Effective mass along ∇z from the ground state's density, in a tetragonal lattice with space group P4mm

In the infinite continuum, H = −∇² + (∇²√ρ)/√ρ has ground state √ρ, where

ρ = 1 + 0.35 C₁ + 0.25 C₂ + 0.25 C₃
C₁ = cos z
C₂ = sin z
C₃ = cos x cos z + cos y cos z

The coordinates are the phases of the reciprocal basis vectors, in which ∇² = ∂x² + ∂y² + 0.75∂z². For small k along ∇z the lowest band is φ|k|². Bound φ = m/m*, which is also a mean-field condensate's superfluid fraction at this density.

Bounds are rounded outwards (lower ones down, upper ones up). Percentages come from the printed numbers.

For periodic u, the state √ρ exp(iκ(z + u)) has energy κ²J, where J = ⟨ρ|∇(z + u)|²⟩ is a mean over the cell. The best u is exact to order κ², so φ = min J/0.75. Subdividing the cell proves 0.11 ≤ ρ ≤ 1.89, so φ ≥ 0.11. By Cauchy–Schwarz, any conserved current also gives a lower bound. A uniform one gives φ ≥ 1/⟨1/ρ⟩ ≥ 0.83, and straight streamlines (Leggett) the mean of each line's harmonic mean, φ ≥ 0.85. At fixed z, ρ averages to 1 + 0.35 cos z + 0.25 sin z, so the best u(z) gives the harmonic mean of that, φ ≤ 0.91.

Any u has a residual r = ∇·ρ∇(z + u), and correcting it would lower J by exactly ⟨r (−∇·ρ∇)⁻¹ r⟩. Replacing ρ there by its extremes puts the minimum between J − R/0.11 and J − R/1.89, where R = ⟨r (−∇²)⁻¹ r⟩. These ten waves are needed, with −∇²f = tf:

wave | t | mean square
f₁ = cos z | 0.75 | 1/2
f₂ = sin z | 0.75 | 1/2
f₃ = cos x sin z + cos y sin z | 1.75 | 1/2
f₄ = cos x + cos y | 1 | 1
f₅ = cos 2z | 3 | 1/2
f₆ = sin 2z | 3 | 1/2
f₇ = cos x cos 2z + cos y cos 2z | 4 | 1/2
f₈ = cos x sin 2z + cos y sin 2z | 4 | 1/2
f₉ = cos x cos y sin 2z | 5 | 1/8
f₁₀ = cos 2x sin 2z + cos 2y sin 2z | 7 | 1/2

∇z·∇C₁ = −0.75 f₂, ∇z·∇C₂ = 0.75 f₁ and ∇z·∇C₃ = −0.75 f₃. So u = 0 has r = 0.1875 f₁ − 0.2625 f₂ − 0.1875 f₃ and R = 0.1875²×(1/2)/0.75 + 0.2625²×(1/2)/0.75 + 0.1875²×(1/2)/1.75 ≈ 0.07942, giving 0.03 ≤ φ ≤ 0.95, which gains nothing from below. Next vary u in f₁, f₂ and f₃.

−∇·(C₁∇f₁) = (3/4) f₅
−∇·(C₂∇f₁) = (3/4) f₆
−∇·(C₃∇f₁) = (3/4) f₇
−∇·(C₁∇f₂) = (3/4) f₆
−∇·(C₂∇f₂) = −(3/4) f₅
−∇·(C₃∇f₂) = (3/4) f₈
−∇·(C₁∇f₃) = (5/4) f₈
−∇·(C₂∇f₃) = (1/2) f₄ − (5/4) f₇
−∇·(C₃∇f₃) = (3/4) f₆ + (5/2) f₉ + (7/8) f₁₀

With coefficients c₁, c₂ and c₃, J = 0.75 − 0.1875 c₁ + 0.2625 c₂ + 0.1875 c₃ + 0.375 c₁² + 0.375 c₂² + 0.875 c₃². Near its minimum, u = 0.25 f₁ − 0.35 f₂ − 0.11 f₃ has J ≈ 0.6706 and
r = 0.005 f₃ + 0.01375 f₄ − 0.13125 f₅ + 0.065625 f₆ − 0.08125 f₇ + 0.11375 f₈ + 0.06875 f₉ + 0.0240625 f₁₀.
Then R ≈ 0.00639 (its largest parts being 45% from f₅, 25% from f₈ and 13% from f₇), so 0.816 ≤ φ ≤ 0.890. The best u has the symmetry of ∇z·∇ρ, and all such waves up to a cutoff give:

symmetrized waves in u | J/0.75 ≤ | φ ≥ | φ ≤ | width/(1 − φ) | time
5 with t ≤ 1.75 | 0.894 | 0.819 | 0.890 | 61% | 0.8 ms
13 with t ≤ 4 | 0.886 | 0.873 | 0.885 | 10% | 0.9 ms
33 with t ≤ 8.75 | 0.8836 | 0.8813 | 0.8835 | 1.9% | 2 ms
74 with t ≤ 17 | 0.88323 | 0.88276 | 0.88320 | 0.38% | 8 ms
169 with t ≤ 32 | 0.883141 | 0.883103 | 0.883139 | 0.031% | 13 ms
377 with t ≤ 59.75 | 0.8831332 | 0.8831299 | 0.8831330 | 0.0027% | 63 ms

So 1.1323322 ≤ m*/m ≤ 1.1323363. Second order in ρ − 1 gives 1 − 0.07942/0.75, which is provably too high, by about 9.4% of 1 − φ. Along ∇x, φ lies in [0.989, 0.990], so that direction is lighter.

Changing the modulation gives:

ρ | second order | certified φ
1 + 0.175 C₁ + 0.125 C₂ + 0.125 C₃ | 0.974 | [0.972, 0.973]
1 + 0.25 C₂ + 0.25 C₃ | 0.955 | [0.953, 0.954]
1 + 0.35 C₁ + 0.25 C₃ | 0.925 | [0.918, 0.919]
1 + 0.35 C₁ + 0.25 C₂ | 0.908 | [0.902, 0.903]